Ground-state bootstrap of a circuit of five Josephson junctions on three islands

Superconducting islands 1, 2 and 3 and the ground, 0, are joined by the junctions 1–0, 1–2 (flux phase π), 1–3, 2–0 and 2–3 (flux phase π). A junction of the default area, 1, has capacitance C and Josephson energy 2, in units of e²/2C. A further capacitance C joins each of 1–0, 2–0 and 3–0. H = 4nᵀc⁻¹n + V, where c is the capacitance matrix in units of C, nⱼ = −i ∂/∂φⱼ counts Cooper pairs, with no cut-off, and
  V = −2 cos φ₁ − 2 cos φ₂ − 2 cos(φ₁ − φ₃) + 2 cos(φ₁ − φ₂) + 2 cos(φ₂ − φ₃).
Bound the ground energy E₀ on both sides.

Bounds, including derived ones, are rounded outwards (lower ones down, upper ones up). Gaps and growth factors come from the printed numbers.

Here c = [4, −1, −1; −1, 4, −1; −1, −1, 3], so the charging energy is (44n₁² + 32n₁n₂ + 40n₁n₃ + 44n₂² + 40n₂n₃ + 60n₃²)/35. The ground state is invariant under (φ₁, φ₂, φ₃) → (−φ₁, −φ₂, −φ₃) and (φ₁, φ₂, φ₃) → (φ₂, φ₁, φ₃ + π). For an angle θ, write i[H, θ] = 2κm with [θ, m] = i, and V′ = i[m, V]. The stationarity of m sin tθ is the recursion 2κt⟨m cos tθ m⟩ = ⟨V′ sin tθ⟩ − ½κt³⟨cos tθ⟩. For instance, at t = 1:
  θ = φ₁: κ = 44/35, m = (11n₁ + 4n₂ + 5n₃)/11, V′ = (22 sin φ₁ + 8 sin φ₂ + 12 sin(φ₁ − φ₃) − 14 sin(φ₁ − φ₂) + 2 sin(φ₂ − φ₃))/11
    ⟨m cos θ m⟩ = (385 − 242⟨cos φ₁⟩ − 245⟨cos φ₂⟩ + 210⟨cos φ₃⟩ − 385⟨cos 2φ₁⟩ − 140⟨cos(φ₁ + φ₂)⟩ + 140⟨cos(φ₁ − φ₂)⟩ − 210⟨cos(2φ₁ − φ₃)⟩ + 245⟨cos(2φ₁ − φ₂)⟩ − 35⟨cos(φ₁ + φ₂ − φ₃)⟩ + 35⟨cos(φ₁ − φ₂ + φ₃)⟩)/968
  θ = φ₁ − φ₃: κ = 64/35, m = 0.375n₁ − 0.0625n₂ − 0.625n₃, V′ = 0.75 sin φ₁ − 0.125 sin φ₂ + 2 sin(φ₁ − φ₃) − 0.875 sin(φ₁ − φ₂) − 1.125 sin(φ₂ − φ₃)
    ⟨m cos θ m⟩ = (560 + 210⟨cos φ₃⟩ − 512⟨cos(φ₁ − φ₃)⟩ − 315⟨cos(φ₁ − φ₂)⟩ − 245⟨cos(φ₂ − φ₃)⟩ − 210⟨cos(2φ₁ − φ₃)⟩ + 35⟨cos(φ₁ + φ₂ − φ₃)⟩ − 35⟨cos(φ₁ − φ₂ − φ₃)⟩ − 560⟨cos(2φ₁ − 2φ₃)⟩ + 245⟨cos(2φ₁ − φ₂ − φ₃)⟩ + 315⟨cos(φ₁ + φ₂ − 2φ₃)⟩)/2048

For a real periodic F, H is the local energy ε = (H exp F)/exp F plus a positive form in the operators ∂ⱼ − ∂ⱼF. Take
  F = 0.56 cos φ₁ + 0.56 cos φ₂ + 0.53 cos(φ₁ − φ₃) − 0.58 cos(φ₁ − φ₂) − 0.53 cos(φ₂ − φ₃)
  ∂₁F = −0.56 sin φ₁ − 0.53 sin(φ₁ − φ₃) + 0.58 sin(φ₁ − φ₂)
  ∂₂F = −0.56 sin φ₂ − 0.58 sin(φ₁ − φ₂) + 0.53 sin(φ₂ − φ₃)
  ∂₃F = 0.53 sin(φ₁ − φ₃) − 0.53 sin(φ₂ − φ₃)
  ε = (−102988 − 90664 cos φ₁ − 90664 cos φ₂ + 17248 cos 2φ₁ + 12544 cos(φ₁ + φ₂) − 111718 cos(φ₁ − φ₃) + 106537 cos(φ₁ − φ₂) + 17248 cos 2φ₂ + 111718 cos(φ₂ − φ₃) + 17808 cos(2φ₁ − φ₃) − 22736 cos(2φ₁ − φ₂) − 2968 cos(φ₁ − φ₂ + φ₃) + 2968 cos(φ₁ − φ₂ − φ₃) − 22736 cos(φ₁ − 2φ₂) − 17808 cos(2φ₂ − φ₃) + 22472 cos(2φ₁ − 2φ₃) − 21518 cos(2φ₁ − φ₂ − φ₃) + 23548 cos(2φ₁ − 2φ₂) − 25281 cos(φ₁ + φ₂ − 2φ₃) + 21518 cos(φ₁ − 2φ₂ + φ₃) + 22472 cos(2φ₂ − 2φ₃))/87500
A sum of squares proves ε ≥ −3.85, so E₀ ≥ −3.85.

At level L, an operator O combines products of up to L of V's exponentials, and of up to L − 1 with one nⱼ. Every state has ⟨O†O⟩ ≥ 0, and the ground state is stationary and has ⟨O†[H, O]⟩ ≥ 0 too. The least and greatest ⟨H⟩ that they allow bound E₀, by exactly checked semidefinite duals. The gap is from the lower bound to the best trial energy, relative to the zero-point energy, E₀ − min V ≈ 3.32.

L | operators | lower, from ⟨O†O⟩ alone | lower | upper | gap | seconds
1 | 14 | −3.91 | −3.71 | none | 0.11 | 0.1
2 | 78 | −3.384 | −3.351 | −2.20 | 0.0036 | 3

Trial states give E₀ ≤ −2.23 (a product state) and E₀ ≤ −3.339 (all |nⱼ| ≤ 9). With constraints left out at level 2:

restriction | lower | distance from the best trial energy grows by
only multiples of one term's angle | −3.367 | ×2.3
⟨O†[H, O]⟩ ≥ 0 only at level 1, stationarity kept | −3.382 | ×3.6
no product of two exponentials | −3.408 | ×5.8
no new operator uses φ₁ or φ₂ | −3.433 | ×7.8
no new operator uses φ₁ − φ₃ or φ₂ − φ₃ | −3.51 | ×14

The constraints bound other means too. The last two columns are uncertified.

mean of | certified at level 2, with ⟨H⟩ ≤ the trial energy | an optimum of ⟨O†O⟩ ≥ 0 at level 1 | product state
cos φ₁ | [0.170, 0.204] | 0.29 | 0.33
cos(φ₁ − φ₂) | [−0.637, −0.591] | −0.57 | −0.38
cos(φ₁ − φ₃) | [0.672, 0.697] | 0.68 | 0.50
n₁² | [0.497, 0.540] | 0.41 | 0.48
n₁n₂ | [−0.246, −0.206] | −0.16 | 0 within 10⁻⁴
n₃² | [0.457, 0.500] | 0.36 | 0.36

O = −sin φ₁ + sin φ₂ + 0.3 sin(φ₁ − φ₃) − 0.3 sin(φ₁ − φ₂) + 0.3 sin(φ₂ − φ₃) has zero mean, ⟨O[H, O]⟩ ≤ 1.689 and ⟨O²⟩ ≥ 2.383, so E₁ − E₀ ≤ 0.709 (diagonalization gives 0.534). With a flux phase of 0 on junction 2–3 instead, level 2 and a trial state put E₀ in [−2.932, −2.915], higher by at least 0.407. Second-order perturbation theory gives −6.62, which is provably too low. The harmonic approximation min V + ½Σω, with min V ≈ −6.660 and ω ≈ 1.43, 3.02, 3.31, gives −2.78, which is provably too high.